Casimir bounds for Cr₃V₂ as a bow tie

Sites 1, 4, 5 are Cr³⁺ (s = 3/2); sites 2, 3 are V⁴⁺ (s = 1/2). H = Σ J Sᵢ·Sⱼ over 6 bonds (model values, cm⁻¹):
J = 100 on 2–3
J = 20 on 4–5
J = 16 on 1–4, 1–5
J = 10 on 1–2, 1–3
Bound E₀, the lowest of its 256 energies, by splitting H into solvable pieces.

Bounds are rounded outwards (lower ones down, upper ones up). Gaps come from the printed bounds.

If H is a sum of pieces, E₀ is at least the sum of their lowest eigenvalues. S(A) sums the spins on the sites A, so S(A)² = Σ s(s+1) + 2Σ Sᵢ·Sⱼ. Two such spins of sizes a and b, coupled to c (written a ⊗ b → c), have S(A)·S(B) = [c(c+1) − a(a+1) − b(b+1)]/2. Images are under the 4 symmetries generated by (4 5) and (2 3).

Minimizing each bond, E₀ ≥ −2×10×(1/2)×(3/2 + 1) − 2×16×(3/2)×(3/2 + 1) − 100×(1/2)×(1/2 + 1) − 20×(3/2)×(3/2 + 1) = −295. That would need S₁·S(2,3,4,5) = −2×1.25 − 2×3.75 = −10, below its minimum −7.5.

A star is a site with some of its neighbours. A linear program shares the couplings among stars:
  6 S₁·S(4,5) ≥ −6×(3/2)×(3 + 1) = −36
  10 S₂·S(1,3) ≥ −10×(1/2)×(2 + 1) = −15; likewise S₃·S(1,2)
  10 S₄·S(1,5) ≥ −10×(3/2)×(3 + 1) = −60; likewise S₅·S(1,4)
  80 S₂·S₃ ≥ −80×(1/2)×(1/2 + 1) = −60
Pairs in several pieces get their full J: 10 + 6 = 16 on 1–4; 80 + 2×10 = 100 on 2–3; 2×10 = 20 on 4–5 (and pairs equivalent by symmetry). So E₀ ≥ −36 − 2×15 − 2×60 − 60 = −246. No weights do better: ⟨Sᵢ·Sⱼ⟩ = −0.75 on 1–2, 1–3, 2–3; −3 on 1–4, 1–5, 4–5 obeys all such inequalities at this energy. But it makes S(1,4,5)² = 11.25 + 2×(−3×3) = −6.75, below its minimum 0.75.

Adding triangles:
  5 S(1,2,3)² ≥ 5×(1/2)×(3/2) = 3.75
  8 S(1,4,5)² ≥ 8×(1/2)×(3/2) = 6
  90 S₂·S₃ ≥ −90×(1/2)×(1/2 + 1) = −67.5
  4 S₄·S₅ ≥ −4×(3/2)×(3/2 + 1) = −15
Pairs in several pieces get their full J: 90 + 10 = 100 on 2–3; 16 + 4 = 20 on 4–5. Subtract the squares' s(s+1) terms, 29×3.75 + 10×0.75 = 116.25. So E₀ ≥ 3.75 + 6 − 67.5 − 15 − 116.25 = −189.

S(A)², S(B)² and S(A)·S(B) commute, so mixed pieces are solvable too, bonded or not:
  10 S₁·S(2,3) + 13 S(2,3)² is least at 3/2 ⊗ 0 → 3/2: 10×0 + 13×0 = 0
  16 S₁·S(4,5) + 10 S(4,5)² is least at 3/2 ⊗ 1 → 1/2: 16×(−2.5) + 10×2 = −20
  74 S₂·S₃ ≥ −74×(1/2)×(1/2 + 1) = −55.5
Pairs in several pieces get their full J: 74 + 26 = 100 on 2–3. Subtract the squares' s(s+1) terms, 20×3.75 + 26×0.75 = 94.5. So E₀ ≥ −20 − 55.5 − 94.5 = −170.

Any state's mean energy bounds E₀ from above. A collinear state with 2, 4 down frustrates 1–3, 1–5 and gives −45 − 36 − 25 − 7.5 + 7.5 + 36 = −70. In a coupled state Sᵢ acts as gᵢS(A) (projection theorem), with g = 1 at first. Joining A to B adds the energy K times the product S(A)·S(B), where K = Σ J gᵢgⱼ over the bonds between them:
  S₂ with S₃, 1/2 ⊗ 1/2 → 0: product (0 − 0.75 − 0.75)/2 = −0.75, K = 100, energy −75.
  S₄ with S₅, 3/2 ⊗ 3/2 → 1: product (2 − 3.75 − 3.75)/2 = −2.75, K = 20, energy −55; g scales by 1/2 and 1/2.
  S₁ with S(4,5), 3/2 ⊗ 1 → 1/2: product (0.75 − 3.75 − 2)/2 = −2.5, K = 2×16×(1/2) = 16, energy −40.
So E₀ ≤ −75 − 55 − 40 = −170, with S = 1/2 carried by S(1,4,5).

method | certified E₀ | relative gap to −170.00
6 bonds | ≥ −295.00 | 74%
+ 15 stars | ≥ −246.00 | 45%
+ 2 triangles | ≥ −189.00 | 11%
3 pieces as above | ≥ −170.00 | 0
SDP, ⟨O†O⟩ ≥ 0 for O linear in the spins (5 moments, <0.1 s) | ≥ −175.88 | 3.5%
SDP, O quadratic (20 moments, <0.1 s) | ≥ −172.51 | 1.5%
collinear | ≤ −70.00 | 59%
coupled | ≤ −170.00 | 0

The bounds meet: E₀ = −170 cm⁻¹ exactly, and the coupled state minimizes every piece of the last split at once.